Rabi model: which of two sectors lies lower

A doublet (σz = ±1, σ₊ = σ₋† = |↑⟩⟨↓|) couples to an untruncated oscillator a. In units of a's quantum,
H = a†a + 2.5σz + 0.6(a + a†)(σ₊ + σ₋).
E₁ is the lowest energy among the states that H connects to |0,↓⟩ (no quanta), and E₂ the same for |0,↑⟩. Enclose E₂ − E₁.

Bounds are rounded outwards (lower ones down, upper ones up), and pivots are rounded down. Gaps come from the printed numbers.

First sector. aσ₊ annihilates |0,↓⟩, and a†σ₊ and a†σ₋ alternately generate |0,↓⟩, |1,↑⟩, |2,↓⟩, |3,↑⟩, |4,↓⟩, …. In this chain d(n) = ⟨n|H|n⟩ and β(n) = ⟨n−1|H|n⟩², counting sites from 0.
|2j,↓⟩: d(2j) = 2j − 2.5, β(2j) = 0.36(2j).
|2j+1,↑⟩: d(2j+1) = (2j+1) + 2.5 = 2j + 3.5, β(2j+1) = 0.36(2j+1).
Thus d = −2.5, 3.5, −0.5, 5.5, 1.5, 7.5, 3.5, 9.5, … and β = 0, 0.36, 0.72, 1.08, 1.44, 1.8, 2.16, 2.52, ….

Second sector. aσ₋ annihilates |0,↑⟩, and a†σ₋ and a†σ₊ alternately generate |0,↑⟩, |1,↓⟩, |2,↑⟩, |3,↓⟩, |4,↑⟩, ….
|2j,↑⟩: d(2j) = 2j + 2.5, β(2j) = 0.36(2j).
|2j+1,↓⟩: d(2j+1) = (2j+1) − 2.5 = 2j − 1.5, β(2j+1) = 0.36(2j+1).
Thus d = 2.5, −1.5, 4.5, 0.5, 6.5, 2.5, 8.5, 4.5, … and β = 0, 0.36, 0.72, 1.08, 1.44, 1.8, 2.16, 2.52, ….

In the first sector, ψ = (20, −2, 1) has Σψ² = 405 and Σdψ² = −1000 + 14 − 0.5 = −986.5, and the links subtract 2(40√0.36 + 2√0.72) ≥ 51.39, so ⟨H⟩ ≤ (−986.5 − 51.39)/405 ≤ −2.562. For any weight q > 0, a link can lower the energy by at most qψ(n)² + (β/q)ψ(n−1)², by a completed square. So H ≥ diag R, with R(n) = d(n) − q(n) − β(n+1)/q(n+1) and q(0) = 0. In the second sector, q(2j) = 0.9(2j) and q(2j+1) = 0.6(2j+1) give
R(2j) = 2j + 2.5 − 0.9(2j) − 0.6 = 0.2j + 1.9,
R(2j+1) = 2j − 1.5 − 0.6(2j+1) − 0.4 = 0.8j − 2.5.
Beyond site 3, R(n) ≥ R(5) = −0.9 ≥ x = −1.715, so there the pivots of H − x, eliminated inwards by p(n) = d(n) − x − β(n+1)/p(n+1), are at least q(n). From q(4) = 3.6, rounding down:
p(3): 2.215 − 1.44/3.6 → 1.815
p(2): 6.215 − 1.08/1.815 → 5.619
p(1): 0.215 − 0.72/5.619 → 0.086
p(0): 4.215 − 0.36/0.086 → 0.028
All are positive, so E₂ ≥ −1.715 > −2.562 ≥ E₁.

Conversely, for E₂, ψ = (3, −20, 3, −1) has Σψ² = 419 and Σdψ² = 22.5 − 600 + 40.5 + 0.5 = −536.5, and the links subtract 2(60√0.36 + 60√0.72 + 3√1.08) ≥ 180.05, so ⟨H⟩ ≤ (−536.5 − 180.05)/419 ≤ −1.71. For E₁, q(2j) = 0.8(2j) and q(2j+1) = 0.8(2j+1) give
R(2j) = 2j − 2.5 − 0.8(2j) − 0.45 = 0.4j − 2.95,
R(2j+1) = 2j + 3.5 − 0.8(2j+1) − 0.45 = 0.4j + 2.25.
Beyond site 3, R(n) ≥ R(4) = −2.15 ≥ x = −2.565, and from q(4) = 3.2:
p(3): 8.065 − 1.44/3.2 → 7.615
p(2): 2.065 − 1.08/7.615 → 1.923
p(1): 6.065 − 0.72/1.923 → 5.69
p(0): 0.065 − 0.36/5.69 → 0.001
Hence 0.847 ≤ E₂ − E₁ ≤ −1.71 + 2.565 = 0.855.

With more digits, and the two gaps' sum relative to the splitting of about 0.851:
last site kept | E₁ | E₂ | both gaps/splitting | decided | time
1 | [−2.5642, −2.5594] | [−1.99, −1.58] | 0.49 | yes | 5 ms
2 | [−2.5641, −2.5630] | [−1.714, −1.701] | 0.017 | yes | 5 ms
3 | [−2.563285, −2.563267] | [−1.7136, −1.7112] | 0.0028 | yes | 7 ms
4 | [−2.5632829, −2.5632811] | [−1.712261, −1.712183] | 9.4e-5 | yes | 5 ms
So 0.851020 ≤ E₂ − E₁ ≤ 0.851100 from the last row, against 1 without the coupling. The last row's upper states have ⟨a†a⟩ ≈ 0.0154 and ⟨σz⟩ ≈ −0.978, against ⟨a†a⟩ ≈ 1.01 and ⟨σz⟩ ≈ −0.919 (uncertified).

With the couplings scaled by λ:
λ | E₂ − E₁
0.25 | [0.990, 0.991]
0.5 | [0.962, 0.963]
0.75 | [0.915, 0.916]
1 | [0.851, 0.852]
1.25 | [0.768, 0.769]
1.5 | [0.667, 0.668]
2 | [0.421, 0.422]